Choosing operators to bound an observable: two C–H σ bonds and one lone pair of the methyl anion with the three bonds at C each 32° out of plane

The methyl anion (CH₃⁻, SMILES [CH3-]), with the three bonds at C each 32° out of plane. Bond lengths in Å: C–H3, C–H4 1.15. We keep 6 electrons in 5 atom-centred combinations of RHF/6-31G orbitals, and freeze the other 4. They are 1 = sp(C→H3), 2 = s(H3), 3 = sp(C→H4), 4 = s(H4), 5 = sp(C).

Let a_p and b_p remove an up and a down electron from orbital p, and E_pq = a_p†a_q + b_p†b_q. Then H = Σ h_pq E_pq + ½ Σ (pq|rs) (E_pq E_rs − δ_qr E_ps) is defined by these rounded integrals, with h_pq = h_qp and (pq|rs) = (qp|rs) = (rs|pq). Any others are set to zero. That can drop small repulsion integrals, apart from their mean field, which we add to h. With that and the rounding, this H is only a model of the active space. Energies are in millihartree.
h11 = −2430, h22 = −1839, h33 = −2430, h44 = −1839, h55 = −2218, h12 = −335, h13 = −134, h14 = −86, h15 = −112, h23 = −86, h24 = −38, h25 = −62, h34 = −335, h35 = −112, h45 = −62
(11|11) = 749, (11|22) = 457, (11|33) = 632, (11|44) = 365, (11|55) = 530, (22|22) = 781, (22|33) = 365, (22|44) = 272, (22|55) = 315, (33|33) = 749, (33|44) = 457, (33|55) = 530, (44|44) = 781, (44|55) = 315, (55|55) = 608
(12|12) = 12, (13|13) = 66, (14|14) = 4, (15|15) = 53, (23|23) = 4, (25|25) = 7, (34|34) = 12, (35|35) = 53, (45|45) = 7
(11|12) = −5, (11|13) = 35, (11|14) = 13, (11|15) = 45, (11|23) = 8, (11|25) = 5, (11|34) = −21, (11|35) = −4, (11|45) = 14, (22|12) = 16, (22|13) = 31, (22|14) = 11, (22|15) = 34, (22|23) = −5, (22|24) = −5, (22|25) = −33, (22|34) = −4, (22|35) = −14, (33|12) = −21, (33|13) = 35, (33|14) = 8, (33|15) = −4, (33|23) = 13, (33|25) = 14, (33|34) = −5, (33|35) = 45, (33|45) = 5, (44|12) = −4, (44|13) = 31, (44|14) = −5, (44|15) = −14, (44|23) = 11, (44|24) = −5, (44|34) = 16, (44|35) = 34, (44|45) = −33, (55|12) = −20, (55|13) = −26, (55|14) = 10, (55|15) = 9, (55|23) = 10, (55|25) = 23, (55|34) = −20, (55|35) = 9, (55|45) = 23
(12|13) = 6, (12|15) = 7, (12|25) = −3, (12|35) = −6, (13|14) = −3, (13|15) = 4, (13|23) = −3, (13|25) = −8, (13|34) = 6, (13|35) = 4, (13|45) = −8, (14|15) = 5, (14|35) = −5, (15|23) = −5, (15|25) = −7, (15|34) = −6, (15|35) = −20, (15|45) = 5, (23|35) = 5, (25|35) = 5, (34|35) = 7, (34|45) = −3, (35|45) = −7

E₀ is the lowest energy of this finite-basis H for 6 electrons with total spin 0. ⟨H⟩ is linear in the moments γ_pq = ⟨E_pq⟩ and Γ(pq|rs) = ⟨E_pq E_rs⟩ − δ_qr γ_ps, the spin-free one- and two-electron reduced density matrices (RDMs). As H is real, we can take the state to be real, with γ_pq = γ_qp and Γ(pq|rs) = Γ(rs|pq) = Γ(qp|sr). Minimizing ⟨H⟩ over all values of the moments that meet a chosen set of necessary conditions is a semidefinite program, and gives a lower bound (the variational 2-RDM method, or bootstrap).

Our operators are the excitations E_pq, the triplet excitations M_pq = √6 b_p†a_q, the singlet pairs S_pq = b_q a_p + b_p a_q, the triplet pairs T_pq = √6 a_q a_p, the hole pairs S† and T†, and c_p = √2 a_p and c†. The square roots only clear fractions. Averaging a state over all directions of its spin leaves γ and Γ unchanged, so we always do so, for trial states too. Then γ and Γ determine the averages of our operators' products. Normal ordering gives
⟨E_pq†E_rs⟩ = δ_pr γ_qs + Γ(qp|rs)
⟨M_pq†M_rs⟩ = 3δ_pr γ_qs − Γ(qp|rs) − 2Γ(qs|rp)
⟨T_pq†T_rs⟩ = Γ(pr|qs) − Γ(ps|qr)
For holes, add 2δ_pq w_rs + 2δ_rs w_pq − δ_ps w_rq − δ_rq w_ps to each Γ(pq|rs), where w = δ − γ.

The N-representability conditions that we impose are:
- Sum rules, two for the number of electrons and one for the total spin: Σ γ_pp = 6, Σ_r Γ(pq|rr) = 5γ_pq and Σ_r Γ(pr|rq) = −γ_pq.
- Box bounds: 0 ≤ γ_pp ≤ 2, 0 ≤ Γ(pp|qq) ≤ 4, and any other γ is within ±1 and Γ within ±2.
- ⟨A†A⟩ ≥ 0 for each single operator A above.
- The square O†O has ⟨O†O⟩ ≥ 0 for every real combination O of the operators in a chosen basis, so that their moment matrix ⟨A†B⟩ is positive semidefinite. It has a block for each type of operator, and the constant 1 counts as type E. Complete blocks give the P (S, T), Q (S†, T†) and G (E, M) conditions.

This H is small enough to diagonalize, so we do that first. To make a trial state, we take the main kets of the exact lowest state, and optimize and round their amplitudes. This trial state, which we don't normalize, gives an upper bound. In its kets, pq creates the singlet pair a_p†b_q† + a_q†b_p†, and pp creates a_p†b_p†.
ψ = 200|12 34 55⟩ + 169|12 44 55⟩ + 169|22 34 55⟩ + 152|11 34 55⟩ + 152|12 33 55⟩ + 142|11 44 55⟩ + 142|22 33 55⟩ + 133|22 44 55⟩ + 111|11 33 55⟩ − 10|11 22 34⟩ − 10|12 33 44⟩ − 8|11 22 33⟩ − 8|11 22 44⟩ − 8|11 33 44⟩ + 8|13 24 55⟩ − 8|22 33 44⟩ − 5|11 22 55⟩ − 5|11 23 44⟩ + 5|11 24 33⟩ − 5|11 24 55⟩ − 5|14 22 33⟩ − 5|24 33 55⟩ − 5|33 44 55⟩ − 4|11 23 55⟩ − 4|11 25 34⟩ − 4|12 33 45⟩ + 4|13 22 44⟩ − 4|14 33 55⟩ − 3|11 25 33⟩ − 3|11 25 44⟩ − 3|11 33 45⟩ − 3|12 35 44⟩ − 3|15 22 34⟩ − 3|15 22 44⟩ − 3|22 33 45⟩ − 3|22 35 44⟩
Its energy is U ≈ −7845.566, and its correlation energy, counted from the determinant of its most occupied natural orbitals, is 36. The orbitals hold 0.96, 1.04, 0.96, 1.04 and 2.00 electrons. By the gap we mean U minus the lower bound, and by a gain or loss a rise or fall of the lower bound. We also solve with complete blocks beforehand, and use that bound and E₀ to judge our progress and decide when to stop.

We want to bound X = γ11 in the lowest state with this number and spin. It is the number of electrons in orbital 1, and is 0.964 in ψ. That lowest state has ⟨H⟩ ≤ U, so we add that to the conditions, and find the least and the greatest X that they allow. We start from the 25 operators that come nearest to annihilating ψ, add 28 by a greedy search for the energy's bound, and drop 6 that add little to it. That gives this basis:
Block E: E21, E22, E33, E34, E43, E44, E51, E52, E54
Block M: all but M11, M12, M15, M21, M22, M25 and M35
Block S†: all but S44†
Block T†: all but T13†, T14†, T23† and T24†

We first find the interval that complete blocks allow, so that we can stop if ours gets nearly as narrow. At each step we look for single operators or groups of up to three that would rule out the solution at either end, and shortlist them by cheap estimates that use ψ. We try each candidate by solving for both ends again, and keep the one that narrows the interval most per operator. Those that we show or work through are picked afterwards: the winner, the best for each end and for the energy, and a sample that favours the better ones. We give each with the lowest eigenvalue that its block would have at each end's solution, and with what it would gain for the energy's own lower bound. The ends are rounded outwards, and their rises and falls follow from the rounded ends. Choices are made before rounding, and ties or very near ties are broken arbitrarily. Gains, losses and computed bounds follow from the rounded gaps, so a very small gain or loss shows as zero. Moments, matrix entries, weights and other diagnostics are each rounded from unrounded values, so they can disagree in the last digits, or show as zero when small. Numbers are computed in floating point unless they are called proved. Proved bounds are also rounded outwards, and the proof rounds U up. By the minimizer we mean the optimal moments, taken near their analytic centre if they aren't unique.

Step 1. Now 0.809 ≤ X ≤ 1.139, and the gap is 14.68. We try 24 candidates, and show 8.
The solution with the greatest X has Γ(13|52) = 0.10 (0.00 in ψ; coefficient −16 in ⟨H⟩, counting every term with this moment) and Γ(12|22) = 0.40 (0.51 in ψ; coefficient 32 in ⟨H⟩). For A = M53, B = M21 and C = M22,
⟨A†A⟩ = 3γ33 − 2Γ(33|55) − Γ(35|53) = 0.026
⟨A†B⟩ = −Γ(12|53) − 2Γ(13|52) = −0.110, ⟨B†B⟩ = 3γ11 − 2Γ(11|22) − Γ(12|21) = 1.503
⟨A†C⟩ = −Γ(22|35) − 2Γ(23|52) = −0.036, ⟨B†C⟩ = 3γ12 − 3Γ(12|22) = 1.639, ⟨C†C⟩ = 3γ22 − 3Γ(22|22) = 1.93
So O = A + 0.6B − 0.45C has ⟨O†O⟩ = −0.027, against 0.013 in ψ.
add | eigenvalue at the least X | at the greatest | rise of the least X | fall of the greatest | gain for the energy
E11 | −0.019 | −0.021 | 0.006 | 0.011 | 1.36
E12 | −0.016 | −0.023 | 0.004 | 0.017 | 1.42
M11, M21 | −0.087 | −0.13 | 0.017 | 0.026 | 3.39
M15 | −0.017 | −0.019 | 0.003 | 0.002 | 0.46
M21 | −0.030 | −0.043 | 0.004 | 0.007 | 0.81
M21, M22 | −0.085 | −0.10 | 0.017 | 0.026 | 3.39
M22 | −0.017 | −0.024 | 0.004 | 0.005 | 0.65
T24† | −0.018 | −0.033 | 0.004 | 0.005 | 0.36
We keep M11 and M21.

Step 2. Now 0.826 ≤ X ≤ 1.113, and the gap is 11.29. We try 24 candidates, and show 7.
The solution with the greatest X has γ44 = 1.0577 (1.039 in ψ), Γ(33|33) = 0.341 (0.367 in ψ), Γ(44|44) = 0.422 (0.442 in ψ), γ33 = 0.9454 and Γ(33|44) = 0.612. For O = E33 + E44 − 2,
⟨O†O⟩ = [γ33 + Γ(33|33)] + [γ44 + Γ(44|44)] + 4 + 2Γ(33|44) − 4γ33 − 4γ44 = 1.286 + 1.480 + 4.000 + 1.224 − 3.782 − 4.231 = −0.023, against 0.0047 in ψ.
add | at the least | at the greatest | rise | fall | energy
1 | −0.0070 | −0.010 | 0.011 | 0.020 | 2.26
E13 | −0.0014 | −0.0017 | 0.001 | 0.001 | 0.06
E31, E42 | −0.028 | −0.031 | 0.003 | 0.004 | 0.57
E45 | −0.0016 | −0.0032 | 0.002 | 0.003 | 0.31
S11, S12, S13 | −0.013 | 0.0072 | 0.001 | 0.000 | 0.05
S44† | −0.044 | −0.077 | 0.011 | 0.016 | 2.03
T14†, T23† | −0.043 | −0.057 | 0.008 | 0.007 | 0.98
We keep the constant.

Step 3. Now 0.837 ≤ X ≤ 1.093, and the gap is 9.03. We try 25 candidates, and show 6.
The solution with the least X has γ11 = 0.837 (0.96 in ψ), Γ(24|42) = −0.622 (−0.55 in ψ; coefficient 0 in ⟨H⟩), γ22 = 1.165, Γ(13|31) = −0.442 and Γ(13|42) = −0.474. For O = E31 + 0.9 E42,
⟨O†O⟩ = [γ11 + Γ(13|31)] + 0.81[γ22 + Γ(24|42)] + 1.8Γ(13|42) = 0.3950 + 0.4398 − 0.8532 = −0.0184, against 0.023 in ψ.
add | at the least | at the greatest | rise | fall | energy
E11, E13 | −0.0063 | −0.0051 | 0.003 | 0.002 | 0.28
E12 | −0.0074 | −0.011 | 0.012 | 0.012 | 1.72
E31, E42 | −0.017 | −0.021 | 0.002 | 0.003 | 0.44
M15 | −0.014 | −0.012 | 0.004 | 0.003 | 0.51
M25 | −0.014 | −0.012 | 0.003 | 0.003 | 0.50
S44† | −0.027 | −0.020 | 0.004 | 0.004 | 0.51
We keep E12, which moves an electron from s(H3) to sp(C→H3).

Step 4. Now 0.849 ≤ X ≤ 1.081, and the gap is 7.31. We try 23 candidates, and show 5.
The solution with the least X has γ33 = 0.981 (0.964 in ψ). For A = T34†, B = T23† and C = T13†,
⟨A†A⟩ = 6 − 3γ33 − 3γ44 + Γ(33|44) − Γ(34|43) = 0.0001
⟨A†B⟩ = 3γ24 + Γ(23|34) − Γ(24|33) = −0.073, ⟨B†B⟩ = 6 − 3γ22 − 3γ33 + Γ(22|33) − Γ(23|32) = 1.30
⟨A†C⟩ = 3γ14 + Γ(13|34) − Γ(14|33) = 0.08, ⟨B†C⟩ = −3γ12 + Γ(12|33) − Γ(13|32) = −1.48, ⟨C†C⟩ = 6 − 3γ11 − 3γ33 + Γ(11|33) − Γ(13|31) = 1.75
So O = A + 0.04B − 0.01C has ⟨O†O⟩ = −0.0039, against 0.0037 in ψ.
add | at the least | at the greatest | rise | fall | energy
M25 | −0.017 | −0.015 | 0.005 | 0.007 | 0.73
M15 | −0.017 | −0.014 | 0.006 | 0.006 | 0.69
M35 | −0.012 | −0.015 | 0.004 | 0.004 | 0.44
T13†, T23† | −0.014 | −0.013 | 0.004 | 0.002 | 0.22
T24† | −0.0059 | −0.0017 | 0.003 | 0.001 | 0.08
We keep M25, which moves an electron from sp(C) to s(H3) and flips its spin.

Step 5. Now 0.854 ≤ X ≤ 1.074, and the gap is 6.58. We try 22 candidates, and show 6.
The solution with the least X has Γ(45|55) = 0.010 (−0.001 in ψ; coefficient 46 in ⟨H⟩). For A = M55, B = M45 and C = M35,
⟨A†A⟩ = 3γ55 − 3Γ(55|55) = 0.0016
⟨A†B⟩ = −3Γ(45|55) = −0.0290, ⟨B†B⟩ = 3γ55 − 2Γ(44|55) − Γ(45|54) = 2.922
⟨A†C⟩ = −3Γ(35|55) = 0.0095, ⟨B†C⟩ = −2Γ(34|55) − Γ(35|54) = −2.915, ⟨C†C⟩ = 3γ55 − 2Γ(33|55) − Γ(35|53) = 3.05
So O = A + 0.14B + 0.13C has ⟨O†O⟩ = −0.0013, against 0.0019 in ψ.
add | at the least | at the greatest | rise | fall | energy
E11 | −0.0059 | −0.0054 | 0.004 | 0.002 | 0.35
E13, E24 | −0.015 | −0.019 | 0.004 | 0.005 | 0.48
E55 | −0.00082 | −0.00070 | 0.004 | 0.002 | 0.35
M35 | −0.0074 | −0.018 | 0.003 | 0.002 | 0.26
S44† | −0.019 | −0.020 | 0.004 | 0.004 | 0.45
T13† | −0.0053 | −0.0010 | 0.003 | 0.000 | 0.10
We keep S44†, which puts a singlet pair into s(H4).

Step 6. Now 0.858 ≤ X ≤ 1.070, and the gap is 6.13. We try 22 candidates, and show 9.
The solution with the least X has γ33 = 0.979 (0.964 in ψ). For A = T34† and B = T13†,
⟨A†A⟩ = 6 − 3γ33 − 3γ44 + Γ(33|44) − Γ(34|43) = 0.0001
⟨A†B⟩ = 3γ14 + Γ(13|34) − Γ(14|33) = 0.079, ⟨B†B⟩ = 6 − 3γ11 − 3γ33 + Γ(11|33) − Γ(13|31) = 1.74
So O = A − 0.05B has ⟨O†O⟩ = −0.0035, against 0.0035 in ψ.
add | at the least | at the greatest | rise | fall | energy
E11 | −0.0054 | −0.0048 | 0.004 | 0.003 | 0.34
E31 | −0.00053 | −0.00062 | 0.001 | 0.001 | 0.15
E35 | −0.0011 | −0.0014 | 0.003 | 0.002 | 0.25
E45 | −0.0011 | −0.0011 | 0.003 | 0.002 | 0.27
E55 | −0.00087 | −0.00079 | 0.004 | 0.003 | 0.34
M15 | −0.0070 | −0.0085 | 0.002 | 0.002 | 0.27
T13† | −0.0046 | −0.0016 | 0.003 | 0.000 | 0.11
T13†, T23† | −0.0081 | −0.011 | 0.004 | 0.002 | 0.24
T14†, T23† | −0.016 | −0.017 | 0.005 | 0.002 | 0.32
We keep E11, which counts the electrons in sp(C→H3).

Step 7. Now 0.862 ≤ X ≤ 1.067, and the gap is 5.79. We try 22 candidates, and show 8.
The solution with the least X has γ33 = 0.977 (0.964 in ψ). For A = T34†, B = T13† and C = T24†,
⟨A†A⟩ = 6 − 3γ33 − 3γ44 + Γ(33|44) − Γ(34|43) = 0.0001
⟨A†B⟩ = 3γ14 + Γ(13|34) − Γ(14|33) = 0.067, ⟨B†B⟩ = 6 − 3γ11 − 3γ33 + Γ(11|33) − Γ(13|31) = 1.75
⟨A†C⟩ = −3γ23 + Γ(23|44) − Γ(24|43) = 0.049, ⟨B†C⟩ = Γ(12|34) − Γ(14|32) = 1.39, ⟨C†C⟩ = 6 − 3γ22 − 3γ44 + Γ(22|44) − Γ(24|42) = 1.25
So O = A − 0.07B + 0.03C has ⟨O†O⟩ = −0.0025, against 0.0028 in ψ.
add | at the least | at the greatest | rise | fall | energy
E13 | −0.0012 | −0.00076 | 0.001 | 0.001 | 0.11
E13, E14 | −0.0013 | −0.0019 | 0.001 | 0.001 | 0.13
M15 | −0.0069 | −0.010 | 0.002 | 0.003 | 0.36
E25 | −0.0015 | −0.0022 | 0.002 | 0.003 | 0.29
E31 | −0.0011 | −0.00092 | 0.001 | 0.001 | 0.13
E35 | −0.0020 | −0.0022 | 0.002 | 0.002 | 0.24
E42 | −0.00092 | −0.00075 | 0.001 | 0.001 | 0.11
T13†, T24† | −0.0061 | −0.0069 | 0.004 | 0.002 | 0.32
We keep M15, which moves an electron from sp(C) to sp(C→H3) and flips its spin.

Step 8. Now 0.864 ≤ X ≤ 1.064, and the gap is 5.43. We try 20 candidates, and show 6.
The solution with the greatest X has γ11 = 1.06 (0.96 in ψ). For A = T12†, B = T14† and C = T23†,
⟨A†A⟩ = 6 − 3γ11 − 3γ22 + Γ(11|22) − Γ(12|21) = 0.000
⟨A†B⟩ = −3γ24 + Γ(11|24) − Γ(12|41) = 0.023, ⟨B†B⟩ = 6 − 3γ11 − 3γ44 + Γ(11|44) − Γ(14|41) = 1.327
⟨A†C⟩ = 3γ13 + Γ(12|23) − Γ(13|22) = 0.039, ⟨B†C⟩ = Γ(12|43) − Γ(13|42) = 1.489, ⟨C†C⟩ = 6 − 3γ22 − 3γ33 + Γ(22|33) − Γ(23|32) = 1.657
So O = A + B − 0.9C has ⟨O†O⟩ = −0.035, against 0.079 in ψ.
add | at the least | at the greatest | rise | fall | energy
T14†, T23† | −0.010 | −0.014 | 0.006 | 0.004 | 0.41
E15 | −0.0014 | −0.0018 | 0.002 | 0.003 | 0.20
E25 | −0.0015 | −0.0019 | 0.002 | 0.003 | 0.22
E42 | −0.00078 | −0.00066 | 0.001 | 0.001 | 0.09
T23†, T24† | −0.0048 | −0.0067 | 0.003 | 0.002 | 0.16
T24† | −0.0026 | −0.0010 | 0.002 | 0.001 | 0.05
We keep T14† and T23†.

Step 9. Now 0.870 ≤ X ≤ 1.060, and the gap is 5.02. We try 18 candidates, and show 8.
The solution with the greatest X has γ11 = 1.06 (0.96 in ψ). For A = T12†, B = T23† and C = T24†,
⟨A†A⟩ = 6 − 3γ11 − 3γ22 + Γ(11|22) − Γ(12|21) = 0.0003
⟨A†B⟩ = 3γ13 + Γ(12|23) − Γ(13|22) = 0.019, ⟨B†B⟩ = 6 − 3γ22 − 3γ33 + Γ(22|33) − Γ(23|32) = 1.65
⟨A†C⟩ = 3γ14 + Γ(12|24) − Γ(14|22) = −0.002, ⟨B†C⟩ = −3γ34 + Γ(22|34) − Γ(23|42) = −1.548, ⟨C†C⟩ = 6 − 3γ22 − 3γ44 + Γ(22|44) − Γ(24|42) = 1.51
So O = A − 0.2B − 0.2C has ⟨O†O⟩ = −0.0039, against 0.0022 in ψ.
add | at the least | at the greatest | rise | fall | energy
E14 | −0.00043 | −0.00040 | 0.000 | 0.001 | 0.09
E23 | −0.00032 | −0.00036 | 0.000 | 0.001 | 0.07
E25 | −0.0017 | −0.0024 | 0.001 | 0.003 | 0.26
E31, E42 | −0.0077 | −0.0086 | 0.003 | 0.003 | 0.35
E41 | −0.00033 | −0.00028 | 0.000 | 0.000 | 0.07
E45 | −0.0011 | −0.00090 | 0.002 | 0.001 | 0.20
M12 | −0.011 | −0.010 | 0.003 | 0.003 | 0.31
T24† | −0.0055 | −0.0066 | 0.002 | 0.002 | 0.25
We keep M12, which moves an electron from s(H3) to sp(C→H3) and flips its spin.

Step 10. Now 0.873 ≤ X ≤ 1.057, and the gap is 4.71. We try 18 candidates, and show 6.
add | at the least | at the greatest | rise | fall | energy
E14 | −0.00043 | −0.00029 | 0.000 | 0.000 | 0.07
E25 | −0.0015 | −0.0021 | 0.001 | 0.002 | 0.22
E32, E42 | −0.00062 | −0.00054 | 0.001 | 0.001 | 0.10
E42 | −0.00029 | −0.00026 | 0.000 | 0.000 | 0.06
E45 | −0.0012 | −0.0011 | 0.002 | 0.002 | 0.22
M35 | −0.0043 | −0.0045 | 0.001 | 0.001 | 0.11
We keep E45, which moves an electron from sp(C) to s(H4).

Step 11. Now 0.875 ≤ X ≤ 1.055, and the gap is 4.49. We try 19 candidates, and show 7.
The solution with the greatest X has γ22 = 0.95 (1.04 in ψ) and Γ(13|31) = −0.54 (−0.47 in ψ; coefficient 66 in ⟨H⟩). For A = E42 and B = E31,
⟨A†A⟩ = γ22 + Γ(24|42) = 0.416
⟨A†B⟩ = Γ(13|42) = −0.4708, ⟨B†B⟩ = γ11 + Γ(13|31) = 0.517
So O = A + 0.9B has ⟨O†O⟩ = −0.013, against 0.023 in ψ.
add | at the least | at the greatest | rise | fall | energy
E13, E23 | −0.0013 | −0.0012 | 0.001 | 0.001 | 0.12
E25 | −0.0016 | −0.0024 | 0.002 | 0.002 | 0.22
E15 | −0.0016 | −0.0023 | 0.002 | 0.002 | 0.20
E23, E24 | −0.0018 | −0.0021 | 0.001 | 0.001 | 0.14
E31, E42 | −0.0068 | −0.0079 | 0.004 | 0.004 | 0.42
E35 | −0.000010 | −0.00027 | 0.000 | 0.000 | 0.00
E53 | −0.000035 | −0.00018 | 0.000 | 0.000 | 0.00
We keep E25, which moves an electron from sp(C) to s(H3).

Step 12. Now 0.877 ≤ X ≤ 1.053, and the gap is 4.27. We try 16 candidates, and show 6.
The solution with the greatest X has γ22 = 0.951 (1.04 in ψ), Γ(13|31) = −0.540 (−0.47 in ψ; coefficient 66 in ⟨H⟩), γ11 = 1.052, Γ(13|42) = −0.469 and Γ(24|42) = −0.536. For O = E42 + 0.9 E31,
⟨O†O⟩ = [γ22 + Γ(24|42)] + 0.81[γ11 + Γ(13|31)] + 1.8Γ(13|42) = 0.4150 + 0.4147 − 0.8442 = −0.0145, against 0.023 in ψ.
add | at the least | at the greatest | rise | fall | energy
E13 | −0.00043 | −0.00035 | 0.000 | 0.001 | 0.07
E13, E24 | −0.0072 | −0.0088 | 0.003 | 0.005 | 0.42
E31, E42 | −0.0072 | −0.0083 | 0.004 | 0.005 | 0.43
E32 | −0.00040 | −0.00036 | 0.001 | 0.001 | 0.08
E35 | −0.000045 | −0.00014 | 0.000 | 0.000 | 0.00
E41 | −0.00032 | −0.00026 | 0.000 | 0.001 | 0.07
We keep E31 and E42.

We have added 15 operators. We stop here to keep the program small. A greedy search for the energy's bound, in which we allow larger groups, would have added the same ones.
basis | least X | greatest X | energy's gap
chosen for X | 0.881 | 1.048 | 3.84
complete | 0.908 | 1.019 | 1.671

For a proof, we bound H + fX from below with our basis, where 1/|f| is about the multiplier of the energy condition at each end. The certificates, rounded to rational numbers and verified in exact arithmetic, prove that in every state with this number and spin:
⟨H⟩ + 92X ≥ −7764.50, so ⟨H⟩ ≤ −7845.56 gives X ≥ 0.881.
⟨H⟩ − 93X ≥ −7942.97, so ⟨H⟩ ≤ −7845.56 gives X ≤ 1.048.
So we have proved 0.881 ≤ X ≤ 1.048 in the lowest state of this H with this number and spin. The exact state from our earlier diagonalization has X ≈ 0.963.